Rotational levels of ¹²¹Sb¹⁴N up to J = 80

For the ¹Σ⁺ state of ¹²¹Sb¹⁴N, let ρ = r/(1.856 Å) > 0 be the scaled bond length and z = 1 − 1/ρ. At rotational quantum number J, in cm⁻¹,

H_J = 0.3899(−d²/dρ² + J(J + 1)/ρ²) + V, V = 478400z² − 668000z³ − 1077000z⁴ + 1317000z⁵ + 34000000z⁶.

The constant B = 0.3899 belongs to the reduced mass 12.55 u. V was fitted to CCSD(T)/def2-TZVPP energies from 1.63 to 2.10 Å (rms error 5 cm⁻¹ about its unrounded minimum) and made to keep a single well outside that range; the rounded numbers define H_J.

Bound the lowest eigenvalue E(J) for J ≤ 80, and the rotational constant B₀ = 0.3899⟨1/ρ²⟩ of the J = 0 state. All claims are about this model, not about experiment.

Bounds, including the coefficients of linear ones, the range of B₀'s percentage change and any figure marked "at least", are rounded outwards (lower ones down, upper ones up). Gaps and percentages come from the printed numbers.

By Sturm's theorem V ≥ 367400(z − 0.0004)² − 0.26 for all z < 1. The right side is Kratzer's potential, 367400/ρ² − 734506.1/ρ + 367105.9. Its 1/ρ² term joins the centrifugal one, leaving a Coulomb problem at any J. With g = 367400/0.3899 = 942292.896 and n = ½ + √(g + (J + ½)²),

E(J) ≥ 367400·0.9996²·(1 − g/n²) − 0.26.

At J = 0, n = 971.217851 and E ≥ 377.7; at J = 80, n = 974.549868 and E ≥ 2881.1. The curve 369000(z − 0.0008)² − 2, also under V and with its own g = 946396.512, gives a lower bound β on the next level when n is raised by 1.

Trial functions ρ^p exp(−bρ) have rational moments. For J = 0 take p = 1102.04 and b = 1100, so that (2204.08 − k)⟨zᵏ⁺¹⟩ = (4.08 − 2k)⟨zᵏ⟩ + k⟨zᵏ⁻¹⟩ and ⟨z⟩ = 0.00185, ⟨z²⟩ = 0.000455658, ⟨z³⟩ = 1.698×10⁻⁶, ⟨z⁴⟩ = 6.20×10⁻⁷, ⟨z⁵⟩ = 1.98×10⁻⁹ and ⟨z⁶⟩ = 1.40×10⁻⁹. The kinetic energy is 0.3899·1100²/2203.08 = 214.145 and ⟨V⟩ = 217.987 − 1.134 − 0.667 + 0.003 + 0.048. The sum ε, rounded up below, is an upper bound, and with the variance σ² Temple's lower bound is ε − σ²/(β − ε).

J | Kratzer's bound | p | b | ε | σ² | β | Temple's bound
0 | 377.7 | 1102.04 | 1100 | 430.39 | 247 | 1131.5 | 430.02
20 | 541.0 | 1102.4 | 1100 | 593.55 | 246 | 1294.2 | 593.19
40 | 1014.5 | 1101.5 | 1098 | 1066.88 | 247 | 1765.9 | 1066.52
60 | 1795.9 | 1098.35 | 1093 | 1848.49 | 251 | 2544.2 | 1848.12
80 | 2881.1 | 1093.9 | 1086 | 2935.26 | 256 | 3625.3 | 2934.87

At J = 80 the gap between the bounds, relative to the rotational energy 2505, is 2.2% with Kratzer's curve (200 ms) and 0.016% with Temple's (60 ms, given β). Mixing in the powers ρ^(p−2) to ρ^(p+2) gives [2935.14889, 2935.14910], or 8.4×10⁻⁶% (3 ms, given β, p and b), and with ρ^(p−4) to ρ^(p+4) the gap is 4.0×10⁻⁸% (8 ms). Those nine functions give 430.285023 ≤ E(0) ≤ 430.285024, 593.453708 ≤ E(20) ≤ 593.453709, 1066.779219 ≤ E(40) ≤ 1066.779220, 1848.383760 ≤ E(60) ≤ 1848.383761 and 2935.149064 ≤ E(80) ≤ 2935.149065.

H_J is linear in λ = J(J + 1), so E is a minimum of linear functions and concave in λ. It lies above the chord from λ = 0 to 6480, and below the line given by the J = 0 trial function, whose ⟨1/ρ²⟩ is 2200²/(2204.08·2203.08). For all 81 values of J at once,

430.285 + 0.386553λ ≤ E(J) ≤ 430.39 + 0.388635λ.

At J = 40 (λ = 1640) this reads 1064.23192 ≤ E ≤ 1067.7514. The chord loses 2.5 there, against 52 for Kratzer's curve.

B₀ is the slope at λ = 0, so it lies between the slopes of the chords on either side. The operator is just as well defined for the unphysical λ = ±¼. Thirteen functions give E ≥ 430.187865460 at λ = −¼, E ≤ 430.285023301 at 0 and E ≥ 430.382181100 at ¼, so 0.38863119 ≤ B₀ ≤ 0.38863137. Zero-point motion thus changes the rotational constant of ¹²¹Sb¹⁴N by −0.3255% to −0.3253%. Dunham's first-order estimate, with ω = 2√(0.3899·478400) and a₁ = −668000/478400 − 2, is B + 3B²(1 + a₁)/ω = 0.38863477, too high by at least 3.3×10⁻⁶.

Concavity also makes the rigid rotor E(0) + B₀λ an upper bound. Its certified excess, beside the usual centrifugal estimate (0.3899²/478400)λ², is:

J | excess | estimate
20 | [0.056413, 0.056492] | 0.056055
40 | [0.86095, 0.86126] | 0.85468
60 | [4.29141, 4.29208] | 4.2567
80 | [13.4660, 13.4673] | 13.343

At J = 80 the estimate is too low by at least 0.12.

Gaps and ratios use the printed bounds unless stated. Intermediate decimals and uncertified values are each rounded from full precision.